The one-dimensional soft-Coulomb model of He–H–H

Four electrons on a continuous line repel by w(r) = 1/√(r² + 0.25), in atomic units. Fixed nuclei of charges 2, 1 and 1 at x = −2.5, 0 and 2.5 attract each with v(x) = −2/√((x + 2.5)² + 0.25) − 1/√(x² + 0.25) − 1/√((x − 2.5)² + 0.25). E is the lowest singlet, and E′ the lowest triplet. Nuclear repulsion is not included.

Bounds, including those on v, orbital energies and Onsager's cost, are rounded outwards (lower ones down, upper ones up). Gaps and the percentage recovered come from the printed numbers.

Cutting the line at ±10 with Neumann conditions can only lower E, and v ≥ −0.446 outside. With one, two, three or four electrons out there, their repulsion dropped and the rest bounded as below, the energy is at least −7.048 − 0.446 = −7.494, −5.454 − 2 × 0.446 = −6.346, −3.308 − 3 × 0.446 = −4.646 or −4 × 0.446 = −1.784. So a lower bound for |x| < 10 holds on the whole line, up to −7.494.

At the nuclei, v(−2.5) = −4 − 1/√6.5 − 1/√25.25 = −4.591, v(0) = −2/√6.5 − 2 − 1/√6.5 = −3.177 and v(2.5) = −2/√25.25 − 1/√6.5 − 2 = −2.790. Inside the cuts, orbitals 1 to 6 have energies of at least −3.308, −2.436, −1.990, −1.569, −1.069, −0.787. Dropping w gives E ≥ −2 × 3.308 − 2 × 2.436 = −11.488.

Onsager: w is positive definite, so the four electrons with countercharges 1.4, 0.9 and 0.8 at −2.5, 0 and 2.5 have energy ≥ 0, self-terms included. In place of their repulsion, v becomes −0.6/√((x + 2.5)² + 0.25) − 0.1/√(x² + 0.25) − 0.2/√((x − 2.5)² + 0.25), at a cost of ½(4 + 1.4² + 0.9² + 0.8²)w(0) + 1.98w(2.5) + 1.12w(5) ≤ 8.410. The new levels inside the cuts give E ≥ −2 × 0.719 − 2 × 0.352 − 8.410 = −10.552, recovering 27% of w's effect (about 3.52).

A preliminary trial state gives E ≤ −7.94. Bazley's inequality w ≥ P[P(w + c)⁻¹P]⁻¹P − c holds for any projection P and shift c > 0. If P keeps the orbital products with energy under the cutoff −7.94 + 6c, all others stay at or above −7.94, and a finite matrix gives the bound. Projected singly, the pairs in the orbitals (1,1,2,2), even or odd under exchange, would trade means for harmonic means:
pair | number | ⟨w⟩ | 1/⟨1/(w + 0.02)⟩ − 0.02
(1,1) even | 1 | 1.342 | 1.132
(1,2) odd | 3 | 0.521 − 0.062 ≈ 0.459 | 0.390
(1,2) even | 1 | 0.521 + 0.062 ≈ 0.583 | 0.423
(2,2) even | 1 | 1.053 | 0.730
First order is about −11.488 + 1.342 + 3 × 0.459 + 0.583 + 1.053 ≈ −7.133. The cutoff −7.82 keeps 89 singlets and gives −8.069. The best trial state's main configurations in the first eight orbitals have these uncertified weights.
orbitals | energy | in that matrix's lowest state | in the best trial state
(1,1,2,3) | −2 × 3.308 − 2.436 − 1.990 = −11.042 | 0.6124 | 0.6028
(1,1,2,2) | −2 × 3.308 − 2 × 2.436 = −11.488 | 0.2803 | 0.2754
(1,1,2,4) | −2 × 3.308 − 2.436 − 1.569 = −10.621 | 0.0395 | 0.0385
(1,1,2,5) | −2 × 3.308 − 2.436 − 1.069 = −10.121 | 0.0138 | 0.0130
(1,1,3,4) | −2 × 3.308 − 1.990 − 1.569 = −10.175 | 0.0094 | 0.0104
(1,2,3,4) | −3.308 − 2.436 − 1.990 − 1.569 = −9.303 | 0.0087 | 0.0093
(1,1,2,6) | −2 × 3.308 − 2.436 − 0.787 = −9.839 | 0.0066 | 0.0066
all others | – | 0.0293 | 0.0440

Rayleigh–Ritz with walls at ±10 gives upper bounds, and gaps are relative to w's effect, 3.52.
c | cutoff | Neumann states | lower | upper | gap | time
0.02 | −7.82 | 89 | −8.07 | −7.95 | 3.4% | 60 ms
0.2 | −6.74 | 231 | −8.026 | −7.963 | 1.8% | 0.10 s
0.5 | −4.94 | 825 | −7.998 | −7.970 | 0.80% | 0.36 s
At the fixed cutoff −6.74, c = 0.01 gives −8.042, c = 0.1 gives −8.033, c = 0.2 gives −8.026 and c = 0.22 gives only the omitted states' −6.74 − 6 × 0.22 = −8.06. Altogether −7.998 ≤ E ≤ −7.970.

The same method encloses the other state.
state | bound without w (inside the cuts) | main orbitals and weight | lower | upper | minus E
lowest triplet | −11.042 | (1,1,2,3), 81% | −7.921 | −7.892 | [0.049, 0.106]

Moving the three nuclei gives:
spacings | nuclear repulsion | that plus E | E′ − E (≥ 0 by Lieb–Mattis)
1.5, 1.5 | 3w(1.5) + 2w(3) = 2.5550 | [−6.517, −6.485] | [0.333, 0.417]
2, 2 | 3w(2) + 2w(4) = 1.9514 | [−6.483, −6.435] | [0.150, 0.248]
2.5, 2.5 | 3w(2.5) + 2w(5) = 1.5747 | [−6.424, −6.395] | [0.049, 0.106]
3, 3 | 3w(3) + 2w(6) = 1.3186 | [−6.426, −6.378] | [0, 0.076]
4, 4 | 3w(4) + 2w(8) = 0.9937 | [−6.429, −6.378] | [0, 0.054]